Weighted cluster bounds for the Kondo lattice model on the Tasaki square lattice at n = 2/3

Spin-½ electrons move on an infinite two-dimensional lattice with sites A, B and C in each cell. Each site i also has a localized spin ½, labelled i′. Each cell's bonds, with the far end's cell offset in brackets, are of two types:
  α (base): A–A(1,0), A–A(0,1), with t = 1
  β (teeth): A–B, A–C, B–A(1,0), C–A(0,1), with t = 1.4
Coordination numbers are 8 for A, and 2 for B and C.

  H = −Σ_bonds t T_ij + Σ_sites J_K S_i·S_i′,

with T_ij = Σ_σ (c†_iσ c_jσ + h.c.), n_i = n_i↑ + n_i↓ and S_i the spin at i. Here J_K = −4. There are n = 2/3 electrons per site, or 2 per cell, and e is the ground-state energy per site. How well do clusters of 2 to 5 sites, and stars, bound e from below?

Bounds are rounded outwards (lower ones down, upper ones up), and levels are rounded down unless marked “about”. Unless stated otherwise, gaps and percentages come from the printed numbers.

Single bonds. Sharing each site's terms equally among its bonds writes H − μ Σ n_i, with μ = −5, as a sum of two-site operators h.
  α, 2 per cell (1 = A, 2 = A): h = −T_12 − 0.5(S_1·S_1′ + S_2·S_2′) + 0.625(n_1 + n_2). With N = 0 to 4 electrons the lowest levels are 0, −0.5, −0.7873, 0.75 and 2.5.
  β, 4 per cell (1 = A, 2 = B): h = −1.4 T_12 − 0.5 S_1·S_1′ − 2 S_2·S_2′ + 0.625 n_1 + 2.5 n_2. The levels are 0, 1.25 − 0.05√1009 ≥ −0.3383, −0.3339, 2.5789 and 6.25.
A cell has ⟨Σ n_i⟩ = 2, so e ≥ [2 × (−0.7873) + 4 × (−0.3383) − 5 × 2]/3 ≥ −4.3093.

Stars. Give each site its own terms, with μ = −1, and half of each of its bonds. Its neighbours then enter through a single orbital 2, with hopping ½√(Σt²).
  A: Σt² = 4 × 1² + 4 × 1.4², so h = −√2.96 T_12 − 4 S_1·S_1′ + n_1, with lowest levels 0, −0.2√74 ≥ −1.7205, −2.8311, 1 − 0.6√11 ≥ −0.9900 and 2 for N = 0 to 4.
  B and C: Σt² = 2 × 1.4², so h = −√0.98 T_12 − 4 S_1·S_1′ + n_1, with lowest levels 0, −0.7√2 ≥ −0.9900, −1.5154, 1 − 0.3√22 ≥ −0.4072 and 2 for N = 0 to 4.
So e ≥ [−2.8311 + 2 × (−1.5154) − 1 × 2]/3 ≥ −2.6207.

Upper bounds come from trial states. Uncorrelated sites, filled at random so as to minimize just the on-site terms, have energy −2/3. A Fermi sea among frozen local spins (hardly any net spin) gives e ≤ −2.1256. Separate strips holding 7/9 of the bonds, in matrix-product states of bond dimension 50, give e ≤ −1.9619. A gap is the distance from a lower bound to −2.1256, relative to the energy −2/3 + 2.1256 ≈ 1.4589 gained over the uncorrelated sites.

Anderson's clusters. Averaging a ground state over the lattice's symmetries keeps its energy and gives equivalent terms equal means. The equivalent sites are B ~ C. So if a cluster operator h has the same total coefficient, for each type of term, as one cell of H − μ Σ n_i, then 3e − 2μ = ⟨h⟩, which is at least the lowest level λ of h over all sectors of particle number and Sᶻ. Each bound has its own best μ, and a cluster's means refer to a mixture of the lowest states of h with the right density. The table gives the lower bound on e when each total is shared equally, and when the shares are optimized. Sites are named by position, so B10 is site B of cell (1,0).
row | sites | shape | bonds | largest sector | equal weights | optimized | gap | seconds
(a) | A00 B00 A10 | triangle | 1α 2β | 56 | −3.5744 | −3.5744 | 99% | <0.1
(b) | A00 B00 C00 A01 | triangle, one dangling site | 1α 3β | 346 | −3.2043 | −3.0716 | 65% | 0.4
(c) | A00 B00 C00 A01 A10 | two triangles | 2α 4β | 2252 | −3.1153 | −2.9423 | 56% | 2
Optimized, (b) with 4 sites beats every equal-weight row. No row reaches the star bound.

Number the sites as listed, from 1. Row (b) has bonds α 14, β 12 13 34. Its optimized weights, at μ = −0.89, round to
  h = −2 T_14 − 2.61 T_12 − 2.28 T_13 − 0.71 T_34 − 3.75 S_1·S_1′ − 0.25 S_4·S_4′ − 1.49 S_2·S_2′ − 6.51 S_3·S_3′ + 1.38 n_1 − 0.49 n_4 + 1.21 n_2 + 0.57 n_3.
With 0, 1, 2, … electrons the lowest levels are about 0.00, −4.27, −7.437, −7.435, −7.35, −7.00, −4.97, −0.44, 5.34. The proved minimum gives e ≥ [−7.4367 − 0.89 × 2]/3 ≥ −3.0723. A separate certificate, not shown, has less rounded coefficients, and its own minimum over all particle numbers gives −3.0716.

Row (c) has bonds α 14 15, β 12 13 25 34. In its certificate, at μ = −1.44, h is the sum over rows of the coefficient times the average of the operators.
operators | equal share | mean at equal shares (uncertified) | optimized coefficient, rounded
T_ij on β bonds, total −5.6:
  T_12, T_13 | 1/2 | 0.90 | −4.72
  T_25, T_34 | 1/2 | 1.34 | −0.88
S_i·S_i′ on A, total −4:
  S_1·S_1′ | 1/3 | 0.05 | −3.59
  S_4·S_4′, S_5·S_5′ | 2/3 | 0.10 | −0.41
n_i on A, total 1.44:
  n_1 | 1/3 | 0.81 | 1.19
  n_4, n_5 | 2/3 | 0.93 | 0.25
The terms that leave no choice add −2(T_14 + T_15)/2 − 8(S_2·S_2′ + S_3·S_3′)/2 + 2.88(n_2 + n_3)/2.
The levels are about 0.00, −3.47, −5.80, −5.949, −5.946, −5.42, −4.80, −3.80, −1.49, 2.95, 8.64. The proved minimum gives e ≥ [−5.9491 − 1.44 × 2]/3 ≥ −2.9431. A separate certificate with less rounded coefficients gives −2.9423. Equal weights let ⟨T_25⟩ exceed ⟨T_12⟩ by 0.44, and the optimum brings both to about 1.12.

Reweighting (c) gains 0.1730, or 17% of its gap at equal weights. By the unrounded bounds of separate runs, reweighting only T_ij gives 60% of that gain, only S_i·S_i′ gives 7% and only n_i gives 2%. Reweighting all but T_ij gives 8%, all but S_i·S_i′ gives 73% and all but n_i gives 69%.

The gap 0.8167 of (c) splits among the terms of H by the difference of their uncertified means:
term | coefficient per site | mean in the bound | in the best trial state | part of the gap
T_ij on α bonds | −2/3 | 0.7730 | 0.4037 | 0.246
T_ij on β bonds | −28/15 | 1.1157 | 0.8181 | 0.556
S_i·S_i′ on A | −4/3 | 0.0783 | 0.0555 | 0.030
S_i·S_i′ on B and C | −8/3 | 0.0899 | 0.0957 | −0.015

Result: −2.6207 ≤ e ≤ −2.1256, a gap of 34%. The lower bound comes from the stars, as worked above.